A donor in an oblate valley

The masses along x, y and z are 1, 1 and 0.2. In effective atomic units H = ½p_x² + ½p_y² + 2.5p_z² − 1/r. Enclose E, the lowest level with L_z = m = 1 and even parity under z → −z, in the 3D continuum.

Bounds are rounded outwards (lower ones down, upper ones up). Gaps and percentages come from the printed numbers.

Lowering every inverse mass to 1 leaves a Coulomb level with n = 2, so E ≥ −1/(2·1·2²) ≥ −0.12500. From above, the trial function r e^(−λr) with nℓ = 2p has ⟨H⟩ = 0.9λ² − 0.5λ, and λ = 0.28 gives E ≤ −0.06944.

To prove E ≥ ε, show that H − ε has no negative eigenvalue. For a share t of the kinetic energy, write H − ε = [t(p² + λ²)/2 − 1/r] + W. The bracket is diagonal in the Sturmians, which are Coulomb functions with the common exponent λ and ⟨1/r⟩ = 1. Its entries are tλn − 1, with n = radial nodes + ℓ + 1, so only the first few are negative. W is a sum of squares ‖Xψ‖². Projecting each Xψ on a few Sturmians can only lower it, and leaves a finite matrix (Bazley–Fox).

Take t = 1, λ = 0.42 and ε = −0.08821, so that W = 2p_z² + 0.00001. Drop the last term, which is positive. Let c₁ to c₁₂ be ψ's coefficients on (nℓ) = 2p, 3p, 4p, 4f, 5p, 5f, 6p, 6f, 6h, 7p, 7f, 7h. The bracket is nonnegative on all others, and on these it gives
  −0.16c₁² + 0.26c₂² + 0.68c₃² + 0.68c₄² + 1.1c₅² + 1.1c₆² + 1.52c₇² + 1.52c₈² + 1.52c₉² + 1.94c₁₀² + 1.94c₁₁² + 1.94c₁₂².
Projected on n ≤ 6, the term in p_z² adds
  0.3333(c₁ + (12/25)c₂ − (2√10/125)c₃ − 1.487c₄ − (√5/25)c₅ − (3√30/25)c₆ − (3√35/125)c₇ − 0.3718c₈ − (√14/50)c₁₀ − (3√2/25)c₁₁)²
  + 0.4032(c₂ + (7√10/40)c₃ + (√15/30)c₄ − (√5/12)c₅ − (√30/4)c₆ − (√35/20)c₇ − (√15/5)c₈ − (√14/24)c₁₀ − (√2/4)c₁₁)²
  + 0.4410(c₃ + (2√6/21)c₄ + (√2/3)c₅ + (2√3/21)c₆ − (√14/7)c₇ − (4√6/7)c₈ − (√35/21)c₁₀ − (2√5/7)c₁₁)²
  + 0.7855(c₄ + (5√2/24)c₆ − (1/6)c₈ − (√14/3)c₉ − (√30/72)c₁₁ − (√42/18)c₁₂)²
  + 0.3920(c₅ + (√6/7)c₆ − (√70/14)c₁₀ − (3√10/7)c₁₁)²
  + 0.7500(c₆ − (√15/15)c₁₁ − (4√21/15)c₁₂)².
The sum has the diagonal 0.173, 0.740, 1.25, 2.23, 1.61, 2.88, 1.69, 2.69, 2.74, 2.13, 2.95, 3.16. Eliminating c₁₂ down to c₁ gives the pivots 3.16, 2.93, 2.07, 2.70, 2.58, 1.61, 2.47, 1.42, 1.82, 0.963, 0.517, 0.020. With no negative pivots, E ≥ −0.08821.

Now every square is projected on n ≤ N + 1 and ℓ ≤ max ℓ + 1. The upper bound is Rayleigh–Ritz's on n ≤ N, with its own λ, and both are checked in interval arithmetic.
N | max ℓ | functions | λ | t | lower | upper | gap/binding | seconds, given λ
2 | 1 | 1 | 0.45 | 0.91 | −0.0933 | −0.069 | 0.29 | 0.04
3 | 2 | 2 | 0.4 | 0.99997 | −0.0916 | −0.069 | 0.27 | 0.05
4 | 3 | 4 | 0.45 | 0.84 | −0.0855 | −0.0812 | 0.051 | 0.04
6 | 5 | 9 | 0.5 | 0.67 | −0.08402 | −0.08325 | 0.0092 | 0.04
8 | 7 | 16 | 0.6 | 0.46 | −0.083728 | −0.083583 | 0.0017 | 0.07
11 | 10 | 30 | 0.6 | 0.46 | −0.083670 | −0.083637 | 3.9e-4 | 0.08
15 | 11 | 54 | 0.8 | 0.26 | −0.0836546 | −0.0836508 | 4.5e-5 | 0.09
21 | 13 | 98 | 0.8 | 0.26 | −0.08365244 | −0.08365212 | 3.8e-6 | 0.1
29 | 16 | 168 | 1 | 0.16 | −0.083652257 | −0.083652226 | 3.7e-7 | 0.2
The binding energy obeys 0.083652226 ≤ −E ≤ 0.083652257, and relative gaps use its lower end. The earlier lower bounds fall short of the best upper one by 49% (heaviest mass) and 5.4% (the worked projection).

At N = 15 and ε = −0.0836546, W = 0.37(p_x² + p_y²) + 2.37p_z² + 0.0004546. Without the term in p_x² + p_y², the bound is −0.21; without p_z², the bound is −0.157.

Keeping only the lowest angular momenta, at N = 15 and the same λ, with t searched afresh:
max ℓ | its weight in ψ at N = 29 (uncertified) | lower | upper
1 | 0.9051 | −0.101 | −0.069
3 | 0.0854 | −0.0856 | −0.0815
5 | 0.0085 | −0.08387 | −0.08337
7 | 8.7e-4 | −0.083680 | −0.083617
9 | 9.0e-5 | −0.0836571 | −0.0836473

The best Ritz function's moments (uncertified), with the first trial's in brackets, are ⟨1/r⟩ ≈ 0.167 (0.140), ⟨x² + y²⟩ ≈ 40.4 (76.5), ⟨z²⟩ ≈ 31.1 (19.1), ⟨p_x² + p_y²⟩ ≈ 0.117 (0.0627) and ⟨p_z²⟩ ≈ 0.0101 (0.0157).

Other levels, bounded the same way:
sector | level | lower | upper | level − E ≥ | ≤
m = 0, even in z | 1 | −0.269355 | −0.269334 | −0.185703 | −0.185681
m = 0, odd in z | 1 | −0.042784 | −0.042782 | 0.040868 | 0.040871
m = 1, odd in z | 1 | −0.024572 | −0.024570 | 0.059080 | 0.059083

Varying the mass along z:
mass along z | binding at least | at most
0.06 | 0.055342 | 0.055344
0.14 | 0.074787 | 0.074788
0.2 | 0.083652 | 0.083653
0.28 | 0.092244 | 0.092247